Critical couplings of the finite-range well (1 − r)²/r, from Birman–Schwinger traces

In the continuum in three dimensions, H = −∇² − g v(r) (ħ = 1, mass ½), with v(r) = (1 − r)²/r for r < 1 and v = 0 beyond. Bound states with ℓ = 0 appear at couplings g₁ < g₂ < …. Bound the first two from the sums Tₙ = Σⱼ gⱼ⁻ⁿ, then repeat for ℓ = 1 and for ℓ = 2.

Bounds are rounded outwards (lower ones down, upper ones up). Percentages come from the printed numbers.

At zero energy the radial function is f, with f″ + 2f′/r = −g v f and f(0) = 1. It joins 1/r at r = 1 when the Jost function D(g) = f(1) + f′(1) vanishes. In f = Σ(−g)ⁿfₙ, with f₀ = 1, the step from v fₙ to fₙ₊₁ turns r^p into r^(p+2)/((p + 2)(p + 3)). With D = Σ(−g)ⁿdₙ, so that dₙ₊₁ = ∫₀¹ r v fₙ dr:

v f₀ = 1/r − 2 + r
f₁ = r/2 − r²/3 + r³/12
d₁ = 1 − 1 + 1/3 = 1/3 ≈ 0.3333333
v f₁ = 1/2 − 4r/3 + 5r²/4 − r³/2 + r⁴/12
f₂ = r²/12 − r³/9 + r⁴/16 − r⁵/60 + r⁶/504
d₂ = 1/4 − 4/9 + 5/16 − 1/10 + 1/72 = 23/720 ≈ 0.03194444
v f₂ = r/12 − 5r²/18 + 53r³/144 − 91r⁴/360 + 493r⁵/5040 − 13r⁶/630 + r⁷/504
f₃ = r³/144 − r⁴/72 + 53r⁵/4320 − 13r⁶/2160 + 493r⁷/282240 − 13r⁸/45360 + r⁹/45360
d₃ = 1/36 − 5/72 + 53/720 − 91/2160 + 493/35280 − 13/5040 + 1/4536 = 227/158760 ≈ 0.001429831
v f₃ = r²/144 − r³/36 + 203r⁴/4320 − 2r⁵/45 + 817r⁶/31360 − 2489r⁷/254016 + 661r⁸/282240 − r⁹/3024 + r¹⁰/45360
f₄ = r⁴/2880 − r⁵/1080 + 29r⁶/25920 − r⁷/1260 + 817r⁸/2257920 − 2489r⁹/22861440 + 661r¹⁰/31046400 − r¹¹/399168 + r¹²/7076160
d₄ ≈ 0.00003691597
d₅ ≈ 6.192682×10⁻⁷, d₆ ≈ 7.286790×10⁻⁹

Decimals are shown rounded, and later steps use unrounded values. D is the determinant Π(1 − g/gⱼ) of a positive kernel, so T₁ = d₁, T₂ = d₁T₁ − 2d₂, and so on by Newton's identities:

T₂ = 1/9 − 23/360 = 17/360 ≈ 0.04722222
T₃ = 17/1080 − 23/2160 + 227/52920 = 331/35280 ≈ 0.009382086
T₄ = 331/105840 − 391/259200 + 227/476280 − 371339/2514758400 = 699757/359251200 ≈ 0.001947821
T₅ ≈ 0.0004078789, T₆ ≈ 0.00008557183

Positivity means Tₙ^(−1/n) < g₁ < Tₙ₋₁/Tₙ. By Bonferroni's inequalities, the first zero of D cut off at order n is a lower bound for odd n and an upper one for even n. A validated node count gives 4.7638401 < g₁ < 4.7638402, and brackets give each printed bound's relative error, from the middle of that interval.

n | Tₙ^(−1/n) | Tₙ₋₁/Tₙ | zero at order n
1 | 3.00 (37%) | none | 3.00 (37%)
2 | 4.60 (3.4%) | 7.06 (48%) | none
3 | 4.741 (0.48%) | 5.04 (5.8%) | 4.62 (3.0%)
4 | 4.7600 (0.081%) | 4.817 (1.1%) | 4.777 (0.28%)
5 | 4.76314 (0.015%) | 4.776 (0.26%) | 4.76311 (0.015%)
6 | 4.76370 (0.0029%) | 4.7666 (0.058%) | 4.763871 (0.00065%)

Four traces also define a 2×2 Ritz problem, (T₁ − gT₂)(T₃ − gT₄) = (T₂ − gT₃)², or g² − 52.11937g + 226.8002 = 0. Its roots G₁ ≈ 4.79218 and G₂ ≈ 47.327 give g₁ ≤ 4.793, 1.8 times closer than T₃/T₄, and g₂ ≤ 47.4. Taking G₂⁻⁴ ≈ 1.99×10⁻⁷ out of T₄ raises that trace's bound from 4.76006 to g₁ ≥ 4.76018, which removes 3.2% of its error. Taking G₁⁻² ≈ 0.043545 out of T₂ gives g₂ ≥ 16.4, which is 19% below the node count's g₂ ≈ 20.259.

For ℓ = 1, the divisor is (p + 2)(p + 5) and D = f(1) + f′(1)/3:
v f₀ = 1/r − 2 + r
f₁ = r/4 − r²/5 + r³/18
d₁ = 1/3 − 1/3 + 1/9 = 1/9 ≈ 0.1111111
v f₁ = 1/4 − 7r/10 + 127r²/180 − 14r³/45 + r⁴/18
f₂ = r²/40 − 7r³/180 + 127r⁴/5040 − 7r⁵/900 + r⁶/972
d₂ = 1/24 − 7/90 + 127/2160 − 14/675 + 1/324 = 163/32400 ≈ 0.005030864
v f₂ = r/40 − 4r²/45 + 43r³/336 − 1223r⁴/12600 + 28429r⁵/680400 − 239r⁶/24300 + r⁷/972
f₃ = r³/720 − r⁴/315 + 43r⁵/13440 − 1223r⁶/680400 + 28429r⁷/47628000 − 239r⁸/2138400 + r⁹/104976
d₃ = 32831/257191200 ≈ 0.0001276521
d₄ ≈ 2.090591×10⁻⁶
T₂ = 1/81 − 163/16200 = 37/16200 ≈ 0.002283951
T₃ = 37/145800 − 163/291600 + 32831/85730400 = 1333/17146080 ≈ 0.00007774372
T₄ ≈ 8.638191×10⁻⁶ − 0.000011490245 + 0.000014183568 − 8.362364×10⁻⁶ ≈ 2.969150×10⁻⁶
Then g² − 206.6209g + 4640.899 = 0, so 24.09 ≤ g₁ ≤ 25.7 and, from T₃, 37.8 ≤ g₂ ≤ 181.

For ℓ = 2, the divisor is (p + 2)(p + 7) and D = f(1) + f′(1)/5:
v f₀ = 1/r − 2 + r
f₁ = r/6 − r²/7 + r³/24
d₁ = 1/5 − 1/5 + 1/15 = 1/15 ≈ 0.06666667
v f₁ = 1/6 − 10r/21 + 83r²/168 − 19r³/84 + r⁴/24
f₂ = r²/84 − 5r³/252 + 83r⁴/6048 − 19r⁵/4200 + r⁶/1584
d₂ = 1/60 − 2/63 + 83/3360 − 19/2100 + 1/720 = 11/5600 ≈ 0.001964286
d₃ = 3011/87318000, d₄ ≈ 4.096678×10⁻⁷
T₂ = 1/225 − 11/2800 = 13/25200 ≈ 0.0005158730
T₃ = 13/378000 − 11/84000 + 3011/29106000 = 401/58212000 ≈ 6.888614×10⁻⁶
T₄ ≈ 4.5924094×10⁻⁷ − 1.01332200×10⁻⁶ + 2.29887690×10⁻⁶ − 1.63867128×10⁻⁶ ≈ 1.061246×10⁻⁷
Then g² − 482.7832g + 26476.76 = 0, so 55.4 ≤ g₁ ≤ 63.1 and, from T₃, 70.0 ≤ g₂ ≤ 420.

In these two cases node counts give g₁ ≈ 24.415 and 57.433, and g₂ ≈ 52.039 and 96.974, so g₂/g₁ goes from 4.25 to 2.13 and 1.69. Bargmann's 1/T₁ now falls short of g₁ by 63% and 74%, and T₂^(−1/2) by 14% and 23%. Since 47.4 < 55.4, the second ℓ = 0 level binds before the first ℓ = 2 level.